Charge transfer with four strictly correlated electrons on 8 sites of a simple cubic lattice

A finite lattice model has four electrons, at most one per site. The sites are A (0,0,0), B (0,1,0), C (0,1,1), D (2,0,0), E (3,0,0), F (4,0,0), G (3,1,0), H (4,1,0). The Coulomb pair energy 60/r is rounded to w = 60, 42, 30, 27, 24, 20, 19, 18, 15, 15, 14 at squared distances r² = 1, 2, 4, 5, 6, 9, 10, 11, 16, 17, 18. For 0 ≤ x ≤ 1 the mean occupations are ρ = A 0.4, B x, C 0.5, D x, E 0.5, F 1 − x, G 0.6, H 1 − x. A plan is a mixture of configurations (lists of occupied sites) with these means, and V(x) is the least mean repulsion of any plan.

The pair energies are
   B  C  D  E  F  G  H
A 60 42 30 20 15 19 15
B    60 27 19 15 20 15
C       24 18 14 19 15
D          60 30 42 27
E             60 60 42
F                42 60
G                   60

Lower bounds. For a potential u on the sites, let c be the least of repulsion minus summed u over the 70 configurations. Averaging over a plan gives V(x) ≥ c + Σ u_i ρ_i(x), a line of slope u_B + u_D − u_F − u_H. Each u below is optimal at the stated x, and a configuration that attains c is in brackets.
1. At x = 0, u = (1, 2, 0, 51, 114, 110, 115, 111) has c = 211 − 337 = −126 (AFGH) and Σuρ = 347.4 − 168x, so V ≥ 221.4 − 168x.
2. At x = 1, u = (24, 40, 18, 54, 54, 2, 38, 0) has c = 198 − 156 = 42 (ABDG) and Σuρ = 70.4 + 92x, so V ≥ 112.4 + 92x.
3. Lines 1 and 2 cross at x ≈ 0.42, where u = (5, 5, 0, 25, 64, 59, 64, 60) has c = 152 − 129 = 23 (ACEH) and Σuρ = 191.4 − 89x, so V ≥ 214.4 − 89x.
4. Lines 1 and 3 cross at x ≈ 0.09, where u = (1, 2, 0, 51, 93, 89, 94, 90) has c = 211 − 274 = −63 (AFGH) and Σuρ = 282.3 − 126x, so V ≥ 219.3 − 126x.
5. Lines 2 and 3 cross at x ≈ 0.56, where u = (4, 21, 16, 37, 40, 0, 41, 15) has c = 178 − 101 = 77 (ACEG) and Σuρ = 69.2 + 43x, so V ≥ 146.2 + 43x.
6. Lines 3 and 4 cross at x ≈ 0.13, where u = (1, 2, 0, 23, 62, 58, 63, 62) has c = 152 − 125 = 27 (ACEH) and Σuρ = 189.2 − 95x, so V ≥ 216.2 − 95x.
7. Lines 3 and 5 cross at x ≈ 0.52, where u = (0, 17, 12, 33, 58, 18, 59, 33) has c = 178 − 129 = 49 (ACEG) and Σuρ = 121.4 − x, so V ≥ 170.4 − x.
8. Lines 2 and 5 cross at x ≈ 0.69, where u = (21, 37, 18, 40, 42, 2, 26, 0) has c = 171 − 100 = 71 (ABEH) and Σuρ = 56 + 75x, so V ≥ 127 + 75x.
9. Lines 2 and 8 cross at x ≈ 0.86, where u = (24, 40, 18, 43, 43, 2, 27, 0) has c = 198 − 134 = 64 (ABDG) and Σuρ = 58.3 + 81x, so V ≥ 122.3 + 81x.
10. Lines 8 and 9 cross at x ≈ 0.78, where u = (22, 38, 18, 41, 43, 2, 27, 0) has c = 198 − 130 = 68 (ABEG) and Σuρ = 57.5 + 77x, so V ≥ 125.5 + 77x.

Upper bounds. At both ends, and wherever the highest line changes, a plan attains it:
x = 0: 0.4 AFGH + 0.4 CEFH + 0.1 CFGH + 0.1 EFGH costs 0.4·211 + 0.4·209 + 0.1·210 + 0.1·324 = 221.4.
Lines 1 and 4, x = 2.1/42 = 0.05: 0.4 AFGH + 0.35 CEFH + 0.05 BEFH + 0.05 CEFG + 0.05 CEGH + 0.05 CFGH + 0.05 DFGH costs 0.4·211 + 0.35·209 + 0.05·211 + 0.05·213 + 0.05·214 + 0.05·210 + 0.05·261 = 213.
Lines 4 and 6, x = 3.1/31 = 0.1: 0.4 AFGH + 0.3 CEFH + 0.1 BEFH + 0.1 CDFG + 0.1 CEGH costs 0.4·211 + 0.3·209 + 0.1·211 + 0.1·171 + 0.1·214 = 206.7.
Lines 6 and 3, x = 1.8/6 = 0.3: 0.3 CDFG + 0.2 ACEH + 0.2 AFGH + 0.2 BEFH + 0.1 BEGH costs 0.3·171 + 0.2·152 + 0.2·211 + 0.2·211 + 0.1·216 = 187.7.
Lines 3 and 7, x = 44/88 = 0.5: 0.4 ACEH + 0.4 BDFG + 0.1 BEGH + 0.1 CDFG costs 0.4·152 + 0.4·176 + 0.1·216 + 0.1·171 = 169.9.
Lines 7 and 5, x = 24.2/44 = 0.55: 0.4 BDFG + 0.3 ACEH + 0.1 ACEG + 0.05 BCEH + 0.05 BDEH + 0.05 BDGH + 0.05 CDFG costs 0.4·176 + 0.3·152 + 0.1·178 + 0.05·169 + 0.05·190 + 0.05·191 + 0.05·171 = 169.85.
Lines 5 and 8, x = 19.2/32 = 0.6: 0.4 BDFG + 0.3 ACEH + 0.1 ACEG + 0.1 BCDG + 0.1 BDEH costs 0.4·176 + 0.3·152 + 0.1·178 + 0.1·192 + 0.1·190 = 172.
Lines 8 and 10, x = 1.5/2 = 0.75: 0.25 BDFG + 0.15 ABEH + 0.15 ACDG + 0.15 BCDE + 0.1 ACEG + 0.1 BCDG + 0.1 BDEH costs 0.25·176 + 0.15·171 + 0.15·176 + 0.15·208 + 0.1·178 + 0.1·192 + 0.1·190 = 183.25.
Lines 10 and 9, x = 3.2/4 = 0.8: 0.2 ACDG + 0.2 BCDE + 0.2 BDFG + 0.1 ABEG + 0.1 ABEH + 0.1 BCDG + 0.1 BDEH costs 0.2·176 + 0.2·208 + 0.2·176 + 0.1·198 + 0.1·171 + 0.1·192 + 0.1·190 = 187.1.
Lines 9 and 2, x = 9.9/11 = 0.9: 0.3 BCDE + 0.2 ABDG + 0.1 ABEG + 0.1 ACDG + 0.1 BCDG + 0.1 BDEH + 0.1 BDFG costs 0.3·208 + 0.2·198 + 0.1·198 + 0.1·176 + 0.1·192 + 0.1·190 + 0.1·176 = 195.2.
x = 1: 0.4 ABDG + 0.4 BCDE + 0.1 BCDG + 0.1 BDEG costs 0.4·198 + 0.4·208 + 0.1·192 + 0.1·228 = 204.4.
Mixing neighbouring plans attains it in between, so V is exact throughout. Its greatest sag below its end-to-end chord is 43, and relative to that the largest gap was 61% with 2 lines, 14% with 3 or 4, 6.7% with 5 to 7, 1.1% with 8 and 0.16% with 9.

At a kink two potentials are optimal, so their difference stops a combination of counts n from fluctuating:
x | slope | in every optimal plan
0.05 | −168 → −126 | n(ABCD) = 1
0.1 | −126 → −95 | 31n(ABC) + 3n(DH) = 34
0.3 | −95 → −89 | 3n(A) + 2n(B) + n(DE) − n(C) − 3n(H) = 0, and also n(ABD) = 1
0.5 | −89 → −1 | 17n(BC) + 13n(D) − n(E) − 22n(H) − 36n(F) = −6, and also n(BC) = 1
0.55 | −1 → 43 | n(ABCD) = 2
0.6 | 43 → 75 | 15n(A) + 14n(B) + n(D) − 17n(GH) = −2, and also n(AB) = 1
0.75 | 75 → 77 | n(CFH) = 1
0.8 | 77 → 81 | n(ABD) = 2
0.9 | 81 → 92 | n(DEG) = 2
For any bias b between −89 and −1, V(x) − bx is least at x = 0.5.